Density-matrix conditions for a C₁₀H₁₀ hydrocarbon with one pentagon in the Hubbard model

The molecule is C₁₀H₁₀, with the SMILES C=CC1=CC(=C)C=C1C=C. Its 10 carbons, numbered in that order, have one π orbital each, and the 10 bonds are 1–2–3–4–5–6, 7–8–9–10, 3–8 and 5–7. The Hamiltonian is H = −t Σ hᵢⱼ + U Σ nᵢ↑nᵢ↓, where hᵢⱼ = Σσ (c†ᵢσ cⱼσ + h.c.) hops along a bond. Here t = 1 and U = 3, so energies are in units of t.

We bound E₀, the lowest energy of this finite lattice model with 10 π electrons and any spin, by minimizing ⟨H⟩ under conditions that every two-electron density matrix obeys. The dual solutions are verified in interval arithmetic.

Bounds are rounded outwards (lower ones down, upper ones up, after a tiny safety margin that can shift even round values). Gaps, gains and their percentages come from the printed numbers.

The Hückel levels are −2.321, −1.452, −1.356, −0.575, −0.477, 0.222, 0.738, 1.221, 1.906 and 2.095, so 10 free electrons close a shell below a gap of 0.699. The best determinant found, which breaks spin symmetry with |n↑ − n↓| up to 0.80, gives E₀ ≤ −5.538 and a Lanczos vector of spin 0 over 63,504 determinants gives E₀ ≤ −6.711, a correlation energy of 1.173.

Averaged over spin rotations and the symmetry (1↔10, 2↔9, 3↔8, 4↔7), the one- and two-electron density matrices have 1358 distinct entries, which fix ⟨H⟩ and are tied by ⟨Σnᵢ⟩ = 10 and ⟨c†c(Σnᵢ − 10)⟩ = 0. Condition D asks for ⟨A†A⟩ ≥ 0 for every combination A of products cc, which gives blocks of 55 singlet and 45 triplet pairs. Alone, it lets all 45 electron pairs take the ground state of two electrons with the one-body terms divided by 9. That energy is at least −0.4588 for a singlet and −0.4193 for a triplet, so E₀ ≥ 45×(−0.4588) = −20.6460. This puts 8.53 electrons in one orbital.

Q does the same for c†c†, and G for c†c less a constant, with 100 charge and 100 spin operators. T1 and T2 ask for ⟨A†A + AA†⟩ ≥ 0 with A made of ccc or of c†cc, in which three-electron terms cancel. Here their terms lie on at most two atoms or on one of the 13 connected triples. Symmetry splits the blocks further.

conditions | largest block | seconds | E₀ ≥ | gap/correlation energy
DQ | 31 | 3.0 | −8.854 | 183%
DG | 52 | 7.1 | −7.063 | 30%
DQG | 52 | 8.8 | −7.002 | 25%
DQG + T1 | 59 | 12 | −6.909 | 17%
DQG + T2 terms within a bond | 52 | 9.3 | −7.002 | 25%
DQG + T2 terms on any two atoms | 144 | 14 | −6.890 | 15%
DQG + T1 + T2 | 183 | 24 | −6.822 | 9.5%

The optima found violate the missing conditions by these lowest eigenvalues, for A with a unit vector of coefficients over distinct products of spin orbitals.

optimum | Q (singlet, triplet) | G (charge, spin) | T1 (spin ½, 3/2) | T2 (spin ½, 3/2)
D | −3.7, −3.7 | −9.5, −34 | −3.3, −2.8 | −20, −19
DQ | imposed | −0.54, −0.53 | −0.11, −0.056 | −0.58, −0.49
DG | −0.064, −0.0088 | imposed | −0.036, −0.013 | −0.042, −0.024
DQG | imposed | imposed | −0.013, −0.0092 | −0.021, −0.021
DQG + T1 | imposed | imposed | imposed | −0.023, −0.019

A most violated T2 operator at the DQG optimum has 0%, 54% and 46% of its weight on one, two and three atoms. Of the 0.180 that T1 and T2 gain together, T1 alone brings 52% and T2 within bonds 0%. Taking one block out of DQG lowers its unrounded bound by 0.237 for G's spin block, 0.094 for G's charge block, 0.058 for D's singlets, 0.057 for Q's singlets and 0.002 for D's triplets, and by under 0.001 for Q's triplets. Some of the uncertified optimal moments compare with the symmetry-averaged trial state's as follows.

moment | DQ | DQG | all five | trial state
⟨n₁⟩ | 1.002 | 0.998 | 0.998 | 1.000
⟨n₂⟩ | 1.000 | 0.995 | 0.996 | 0.998
⟨n₃⟩ | 1.011 | 1.010 | 1.009 | 1.008
⟨n₄⟩ | 1.023 | 1.020 | 1.020 | 1.027
⟨n₅⟩ | 0.982 | 0.991 | 0.991 | 0.982
⟨n₁↑n₁↓⟩ | 0.063 | 0.093 | 0.099 | 0.101
⟨n₂↑n₂↓⟩ | 0.064 | 0.121 | 0.127 | 0.128
⟨n₃↑n₃↓⟩ | 0.075 | 0.134 | 0.149 | 0.154
⟨n₄↑n₄↓⟩ | 0.080 | 0.119 | 0.129 | 0.144
⟨n₅↑n₅↓⟩ | 0.061 | 0.132 | 0.142 | 0.142
⟨h₁₂⟩ | 1.605 | 1.395 | 1.428 | 1.463
⟨h₂₃⟩ | 0.709 | 0.852 | 0.817 | 0.771
⟨h₃₄⟩ | 1.394 | 1.146 | 1.217 | 1.320
⟨h₃₈⟩ | 0.601 | 0.748 | 0.726 | 0.632
⟨h₄₅⟩ | 0.682 | 0.822 | 0.790 | 0.716
⟨S₁·S₂⟩ | −1.139 | −0.479 | −0.477 | −0.496
⟨S₂·S₃⟩ | −0.265 | −0.184 | −0.157 | −0.133
⟨S₃·S₄⟩ | −0.884 | −0.314 | −0.343 | −0.379
⟨S₃·S₈⟩ | −0.179 | −0.136 | −0.115 | −0.067
natural occupation 4 | 1.872 | 1.675 | 1.692 | 1.734
natural occupation 5 | 1.870 | 1.594 | 1.622 | 1.718
natural occupation 6 | 0.131 | 0.485 | 0.452 | 0.323
natural occupation 7 | 0.128 | 0.253 | 0.236 | 0.233

As U varies, the first three rungs give these lower bounds.

U | best determinant | trial spin | E₀ ≤ | DQ | DG | DQG | last gap/correlation energy
−4 | −24.354 | 0 | −25.689 | −180.001 | −26.133 | −26.072 | 29%
1 | −9.840 | 0 | −10.052 | −10.650 | −10.097 | −10.089 | 17%
2 | −7.374 | 0 | −8.178 | −9.614 | −8.357 | −8.323 | 18%
4 | −4.319 | 0 | −5.593 | −8.252 | −6.082 | −6.008 | 33%
8 | −2.229 | 0 | −3.194 | −6.649 | −3.822 | −3.755 | 58%
16 | −1.122 | 0 | −1.662 | −4.960 | −2.143 | −2.108 | 83%